Five particles with a power-law potential: the lowest level of each permutation symmetry

Five particles of equal mass move in the three-dimensional continuum at zero total momentum, with H = Σpᵢ²/2m + Σv(rᵢⱼ) over 10 pairs and v(r) = √r. Units are ħ = m = 1. Functions of their positions are sorted by Young diagrams, from the symmetric [5] to the antisymmetric [1,1,1,1,1]. Bound the bottom E of the spectrum for each diagram. Which orderings follow?

Bounds and ranges are rounded outwards (lower ends down, upper ends up). Gaps come from the printed numbers.

Pairs. At zero total momentum H is the sum over pairs of ap² + v with a = 2/5 (Hall–Post), so an even pair is above that operator's lowest even level, and an odd pair above its lowest odd one. These are at least 1.526 and 1.915. On average, even pairs outnumber odd ones by the diagram's content, Σ(column − row).
Stars. H is also half the sum, over each choice of a central particle, of the others moving independently around it in ap² + v with a = 1/4 (Lévy-Leblond). They must fill its levels as if each column of the diagram were one kind of fermion. Let Fₙ be the sum of the lowest n states; labels such as 1p count the levels within a partial wave. A column of length n then contributes [(5 − n)Fₙ + nFₙ₋₁]/2. The lowest states are at or above 1.389 (1s) and 1.743 (1p ×3).
diagram | content | even, odd pairs | pairs: E ≥
[5] | 10 | 10, 0 | 15.26
[4,1] | 5 | 7.5, 2.5 | 16.23
[3,2] | 2 | 6, 4 | 16.81
[3,1,1] | 0 | 5, 5 | 17.20
[2,2,1] | −2 | 4, 6 | 17.59
[2,1,1,1] | −5 | 2.5, 7.5 | 18.17
[1,1,1,1,1] | −10 | 0, 10 | 19.15
Stars beat pairs for none of these; for [1,1,1,1,1] they give 2.5 F₄ ≥ 16.54.

Upper bounds come from one determinant for each column, a product that has exactly that symmetry because the columns fill nested sets of oscillator orbitals, the lowest being exp(−r²/2s), filled in the order x, y, z, xx, xy, xz, yy, …. With Q quanta, their internal kinetic energy is (Q + 6)/2s, and their potential energy is a sum of Talmi integrals Iₖ, the means of v in the densities r²ᵏ exp(−r²/2s). As v is concave in r², any tangent α + λr² lies above it, and that solvable problem bounds E from the same side (envelope theory). The gap to the best lower bound is relative to the trial state's kinetic energy.
diagram | Q | ⟨V⟩ | s | E ≤ | envelope: E ≤ | gap
[5] | 0 | 10I₀ | 0.978 | 15.34 | 16.15 | 2.6%
[4,1] | 1 | (15/2)I₀ + (5/2)I₁ | 1.07 | 16.34 | 17.18 | 3.4%
[3,2] | 2 | (23/4)I₀ + (7/2)I₁ + (3/4)I₂ | 1.16 | 17.27 | 18.12 | 13%
[3,1,1] | 2 | 5I₀ + 5I₁ | 1.16 | 17.32 | 18.12 | 3.5%
[2,2,1] | 3 | (7/2)I₀ + (11/2)I₁ + I₂ | 1.24 | 18.21 | 19.00 | 17%
[2,1,1,1] | 3 | (5/2)I₀ + (15/2)I₁ | 1.23 | 18.27 | 19.00 | 2.7%
[1,1,1,1,1] | 5 | (81/8)I₁ − (11/4)I₂ + (21/8)I₃ | 1.38 | 19.89 | 20.59 | 19%

What follows. The bounds order 19 of the 21 pairs of diagrams, through chains of these steps: [5] is below [4,1]; [4,1] is below [3,2] and [3,1,1]; [3,2] and [3,1,1] are below [2,2,1] and [2,1,1,1]; [2,2,1] and [2,1,1,1] are below [1,1,1,1,1]. The step from [5] to [4,1] costs between 0.89 and 1.08.